Lower bounds from smaller clusters, for charges (+3, −2, −2, −2, +3) of masses (10, 5, 5, 5, 1)

Five point charges move in continuous three-dimensional space, with H = Σ pᵢ²/2mᵢ + Σᵢ<ⱼ qᵢqⱼ/rᵢⱼ and ħ = 1. Particles 1 to 5 have charges +3, −2, −2, −2, +3 and masses 10, 5, 5, 5, 1. E is the bottom of the spectrum, at zero total momentum. No exclusion principle is imposed, as if identical particles were bosons or all had different internal states. Labels such as 12 name groups of particles. Bound E by splitting H.

Bounds are rounded outwards (lower ones down, upper ones up). Gaps, and percentages of them, come from the printed numbers.

If H is split into pieces, E is at least the sum of their ground energies. An attraction −g/r with kinetic energy νk²/2, where the momentum k is conjugate to the separation, has the ground energy −g²/(2ν). An isolated pair has ν = 1/mᵢ + 1/mⱼ:
attracting pairs | g | ν | energy alone
12, 13, 14 | 6 | 0.3 | −60
25, 35, 45 | 6 | 1.2 | −15

Drop the repulsions (15, 23, 24, 34) and divide each particle's kinetic energy equally among its attractions. Rounded down, the pairs get ν₁₂ = ν₁₃ = ν₁₄ = 2/15; ν₂₅ = ν₃₅ = ν₄₅ = 13/30, so E ≥ −½[3 × 36/(2/15) + 3 × 36/(13/30)] ≥ −529.62. Better, particle 1 gives 1/3 to 12, 1/3 to 13 and 1/3 to 14; 2 gives all to 12; 3 gives all to 13; 4 gives all to 14; 5 gives 1/3 to 25, 1/3 to 35 and 1/3 to 45. Then ν₁₂ = ν₁₃ = ν₁₄ = 7/30; ν₂₅ = ν₃₅ = ν₄₅ = 1/3, and E ≥ −½[3 × 36/(7/30) + 3 × 36/(1/3)] ≥ −393.43.

At zero total momentum p₁ can be eliminated, and any combination Σcₙpₙ with cⱼ − cᵢ = 1 (and c₁ = 0) is conjugate to the separation of i and j. A semidefinite program picks
k₁₂ = p₂ + 0.187p₃ + 0.187p₄ + 0.365p₅, ν₁₂ = 0.262
k₁₃ = 0.187p₂ + p₃ + 0.187p₄ + 0.365p₅, ν₁₃ = 0.262
k₁₄ = 0.187p₂ + 0.187p₃ + p₄ + 0.365p₅, ν₁₄ = 0.262
k₂₅ = −0.18p₂ + 0.051p₃ + 0.051p₄ + 0.82p₅, ν₂₅ = 0.493
k₃₅ = 0.051p₂ − 0.18p₃ + 0.051p₄ + 0.82p₅, ν₃₅ = 0.493
k₄₅ = 0.051p₂ + 0.051p₃ − 0.18p₄ + 0.82p₅, ν₄₅ = 0.493
To three decimals, Σνk² is 0.299p₂² + 0.299p₃² + 0.299p₄² + 1.099p₅² + 0.199p₂·p₃ + 0.199p₂·p₄ + 0.2p₂·p₅ + 0.199p₃·p₄ + 0.2p₃·p₅ + 0.2p₄·p₅, and twice the kinetic energy is 0.3p₂² + 0.3p₃² + 0.3p₄² + 1.1p₅² + 0.2p₂·p₃ + 0.2p₂·p₄ + 0.2p₂·p₅ + 0.2p₃·p₄ + 0.2p₃·p₅ + 0.2p₄·p₅. Unrounded, the latter minus the former is positive semidefinite. So E ≥ −½[3 × 36/0.262 + 3 × 36/0.493] ≥ −315.65.

A triple can also keep part of a repulsion. Each takes a positive part of the kinetic form, which fixes its three ν (rounded here, with their shares of the isolated values; the rest of each is spent in triples that lack that pair). Its energy is at least inf (hφ)/φ for its Hamiltonian h and any φ > 0 (Barta). Here log φ is a polynomial of 255 terms in compactified distances, and Bernstein expansions verify the infimum. With optimized shares:
123 (and likewise 124, 134): potential −2.19/r₁₂ − 2.19/r₁₃ + 2.44/r₂₃, with ν₁₂ = 0.1025 (34%), ν₁₃ = 0.1025 (34%), ν₂₃ = 0.0410 (10%). Its pair 12 alone would have −23.40, and the triple is above −23.693.
125 (and likewise 135, 145): potential −1.62/r₁₂ − 3.06/r₂₅ + 3/r₁₅, with ν₁₂ = 0.09194 (31%), ν₂₅ = 0.32212 (27%), ν₁₅ = 0.07600 (6.9%). Its pair 25 alone would have −14.53, and the triple is above −14.731.
235 (and likewise 245, 345): potential −1.47/r₂₅ − 1.47/r₃₅ + 1.56/r₂₃, with ν₂₅ = 0.2349 (20%), ν₃₅ = 0.2349 (20%), ν₂₃ < 0.0001. Its pair 25 alone would have −4.600, and the triple is above −5.298.
So E ≥ −3 × 23.693 − 3 × 14.731 − 3 × 5.298 ≥ −131.17.

From above, 300 correlated Gaussians give E ≤ −98.27, in ball arithmetic. Relative to that energy:
pieces | E ≥ | gap | seconds
pairs, equal shares | −529.62 | 439% | –
pairs, tuned shares | −393.43 | 300% | –
pairs, mixed momenta | −315.65 | 221% | 0.02
triples | −131.17 | 33% | 64
Thus −131.17 ≤ E ≤ −98.27, from the row for triples. Triples close 85% of the gap that pairs leave.

The rest is uncertified. The triples' own trial energies add up to −129.40, so up to about 5.4% of their gap comes from bounding them, and the rest from the splitting. With the repulsions dropped, the best triples would give about −309. In the Gaussian state the repulsion is 39.3 (15) and 74.9 (23, 24, 34), or 53% of the pairs' gap of 217.38. Each triple's mean in that state exceeds its bound. The last column is the loss, relative to |E|, of the best splitting without that triple and its copies.
triple | mean | excess, over all copies | loss without it
123 (×3) | −21.306 | 7.161 | 72%
125 (×3) | −11.011 | 11.160 | 42%
235 (×3) | −0.442 | 14.568 | 23%

The relaxations' optimal ⟨1/r⟩, beside the Gaussian state's:
pairs | coupling | pairs' optimum | triples' optimum | Gaussians
12, 13, 14 | −6 | 22.9 | 12 | 12.4
15 | +9 | dropped | 2.3 | 4.37
23, 24, 34 | +4 | dropped | 3.0 | 6.24
25, 35, 45 | −6 | 12.2 | 5.2 | 4.84